Delsarte–Yudin and Cohn–Woo three-point bounds for 41 particles on the sphere S³ with the logarithmic repulsion −ln r

N = 41 classical particles lie on the unit sphere in ℝ⁴, and r is the chord between two. The energy E sums −ln r over all 820 pairs, and E₀ is its minimum.

Bounds are rounded outwards (lower ones down, upper ones up). The percentages that pairs and triples leave or close come from the printed bounds, and shares of the slack are rounded so that they add up.

With t = x·y = 1 − r²/2, a pair has f(t) = −½ ln(2 − 2t). The zonal polynomials of S³ are P₁ = t, P₂ = (4t² − 1)/3, P₃ = 2t³ − t, P₄ = (16t⁴ − 12t² + 1)/5, P₅ = (16t⁵ − 16t³ + 3t)/3, P₆ = (64t⁶ − 80t⁴ + 24t² − 1)/7, … By the addition theorem, each structure factor S_k = 1 + (2/41) Σ_pairs P_k(t) is a sum of squares. For h = Σ c_k P_k,
E = 840.5 c₀ − 20.5 h(1) + Σ_pairs (f − h) + 20.5 Σ_(k≥1) c_k S_k,
so E₀ ≥ 840.5 c₀ − 20.5 h(1) if h ≤ f and c₁, c₂, … ≥ 0.

Where should h touch f? The uniform moments are ⟨t^j⟩ = 0, 1/4, 0, 1/8, 0, 5/64, 0, 7/128, … If S₁ to S_m vanished, a particle's 40 partners would have Σ t^j = 41⟨t^j⟩ − 1 = −1, 37/4, −1, 33/8, −1, 141/64, −1, 159/128, … up to j = m. Rule m, the Gauss or Radau quadrature for these sums, puts w partners at each root t of a polynomial. As f's derivatives are nonnegative, its Hermite interpolant there is an h ≤ f. Each has c_k ≥ 0, and proves E₀ ≥ 20.5 Σ w f. The last column is the rule's own 1 + Σ w P_(m+1)(t), which no real configuration can make negative. All entries are calculated from the unrounded t and w.
m | polynomial | t (w) | f(t) | lower bound | S_(m+1)
1 | 40t + 1 | −1/40 (40) | −0.3589 | −294.4 | −12
2 | (t + 1)(52t − 11) | −1 (7.81), 0.212 (32.19) | −0.6931, −0.2277 | −261.3 | −13
3 | 48t² + 4t − 11 | −0.522 (19.31), 0.439 (20.69) | −0.5566, −0.05768 | −244.79 | −6.2
4 | (t + 1)(66t² − 14t − 11) | −1 (2.67), −0.316 (21.37), 0.528 (15.95) | −0.6931, −0.4838, 0.02867 | −240.57 | −5.8
5 | 54t³ + 12t² − 23t − 2 | −0.734 (8.97), −0.085 (18.98), 0.596 (12.05) | −0.6217, −0.3872, 0.1069 | −238.527 | −2.4
6 | (t + 1)(336t³ − 6t² − 126t + 1) | −1 (1.05), −0.607 (11.09), 0.008 (17.09), 0.617 (10.77) | −0.6931, −0.5839, −0.3426, 0.1338 | −238.118 | −0.31
7 | 176t⁴ + 160t³ − 72t² − 60t + 1 | −0.958 (1.5), −0.586 (11.02), 0.016 (16.8), 0.619 (10.69) | −0.6826, −0.5771, −0.3383, 0.1355 | −238.101 | 5.8
At m = 8, the rule has a root outside (−1, 1). Rule 7 has S₉ = 1.7, S₁₀ = −2.2, S₁₁ = 0.82, S₁₂ = 0.97, S₁₃ = 1.1. Imposing S_k ≥ 0 up to k = 24 gives −238.084.

For an explicit h of degree 5, round the nodes to −0.7, −0.7, −0.1, −0.1, 0.6, 0.6 (doubled where h is tangent). Calculated unrounded and shown to 7 decimals, f's divided differences are
order 0: −0.6118877, −0.6118877, −0.3942287, −0.3942287, 0.1115718, 0.1115718
order 1: 0.2941176, 0.3627651, 0.4545455, 0.7225721, 1.25
order 2: 0.1144124, 0.1529673, 0.3828952, 0.7534685
order 3: 0.0642583, 0.1768676, 0.5293904
order 4: 0.0866225, 0.2711714
order 5: 0.1419607
h = −0.6118877 + 0.2941176(t + 0.7) + 0.1144124(t + 0.7)² + 0.0642583(t + 0.7)²(t + 0.1) + 0.0866225(t + 0.7)²(t + 0.1)² + 0.1419607(t + 0.7)²(t + 0.1)²(t − 0.6)
= −0.3467876 + 0.4956352t + 0.2278274t² + 0.1773014t³ + 0.2285832t⁴ + 0.1419607t⁵
= −0.2612578 + 0.6286487 P₁ + 0.2994486 P₂ + 0.159631 P₃ + 0.0714322 P₄ + 0.0266176 P₅.
Here f − h = (t + 0.7)²(t + 0.1)²(t − 0.6)² f⁽⁶⁾(ξ)/720 ≥ 0, h(1) = 0.9245203 and E₀ ≥ −238.54.

Could real particles follow rule 7? Call its shells A, B, C, D. The polynomials ℓ_a = Σ ℓ_ak P_k that are 1 on shell a and 0 on the others are 0.0111 − 0.2412 P₁ + 0.0645 P₂ − 0.8734 P₃, 0.335 − 0.3644 P₁ + 0.8973 P₂ + 1.8506 P₃, 0.3281 − 0.3 P₁ − 1.9632 P₂ − 1.4142 P₃, 0.3258 + 0.9056 P₁ + 1.0014 P₂ + 0.437 P₃. Sums of their products would be uniform averages, so a pair in shell c, at t, would carry 41 Σ ℓ_ak ℓ_bk P_k(t)/n_k − ℓ_a(1)δ_bc − ℓ_b(1)δ_ac triangles with the other sides a and b, where n_k = 1, 4, 9, 16 counts harmonics. The table uses the unrounded t and ℓ, and takes each triangle on one of its sides.
ab on c | Gram determinant | count
AA on A | −3.515 | −0.039
AB on A | −2.256 | 0.127
AC on A | −0.807 | −0.263
AD on A | −0.083 | 0.671
BB on A | −1.263 | −0.472
BC on A | −0.243 | 1.659
BD on A | 0.05 | 9.703
CC on A | 0.081 | 15.066
CD on A | −0.321 | 0.339
DD on A | −1.418 | −0.025
BB on B | −0.432 | 0.435
BC on B | 0.325 | 4.97
BD on B | 0.355 | 4.676
CC on B | 0.656 | 6.997
CD on B | 0.262 | 4.609
DD on B | −0.557 | 0.085
CC on C | 0.999 | 5.197
CD on C | 0.617 | 4.675
DD on C | 0.247 | 2.96
DD on D | 0.325 | 4.951
The count is negative for AA on A, AC on A, BB on A and DD on A. The count is positive, although a negative determinant forbids the triangle, for AB on A, AD on A, BC on A, CD on A, BB on B and DD on B.

For three distinct particles x, y, z let u = x·y, v = x·z, p = y·z − uv and q = (1 − u²)(1 − v²). The zonal polynomials of the azimuths about x become Q₀ = 1, Q₁ = p, Q₂ = (3p² − q)/2, Q₃ = (5p³ − 3pq)/2, Q₄ = (35p⁴ − 30p²q + 3q²)/8, Q₅ = (63p⁵ − 70p³q + 15pq²)/8, … Averaged over triples, M_k[i, j] = 39⟨u^i v^j Q_k⟩ + ⟨u^(i+j) (1 − u²)^k⟩ is positive semidefinite, by the same addition theorem, and the Gram determinant requires q ≥ p². A semidefinite program adds this up to total degree D, and interval arithmetic verifies its bound.
D | moments | nearest shells t (w) with w > 0.06, uncertified | lower bound | seconds
14 | 146 | …, −0.29 (1.3), −0.06 (9.5), 0.11 (7.6), 0.6 (2.2), 0.63 (8.3) | −238.072 | 2.8
16 | 203 | …, −0.13 (7.6), 0.07 (8.7), 0.19 (2.1), 0.62 (10.1), 0.67 (0.1) | −238.040 | 8.6

The best of 1000 numerical descents has, numerically, 9 kinds of site, with t from −1 to 0.685. Its verified energy gives −238.040 ≤ E₀ ≤ −237.885. Random positions average −205.00, so the correlation energy (the amount that the upper bound saves) is 32.89. Pairs alone leave 0.61% of the correlation energy. Triples close 6.0% of that at D = 14 and 22.1% at D = 16, leaving 0.47%.

At D = 16 the gain over pairs (uncertified) falls to 67% without M₁, 87% without M₂, 72% without M₃ and 86% without M₄. It stays above 95% without any one of q ≥ p², M₀ and M₅. These tests don't cover the other constraints. S₁ to S₁₀ are 0, 0, 0, 0, 0, 0.032, 0.38, 5.3, 0.52, 0.25 in the relaxed optimum (where 0 means under 10⁻⁴) and 0, 0.00011, 0.0017, 0.0059, 0.029, 0.12, 0.77, 4.4, 0.60, 0.60 in the trial. On the trial, the certificate's slack comes from penalized triangles (51%), M₂ (13%), M₄ (7%), M₃ (7%), M₅ (7%), M₁ (6%) and smaller terms (9%). No pair's slack can exceed the gap, so interval bounds on it show that a ground state has every r ≥ 0.26.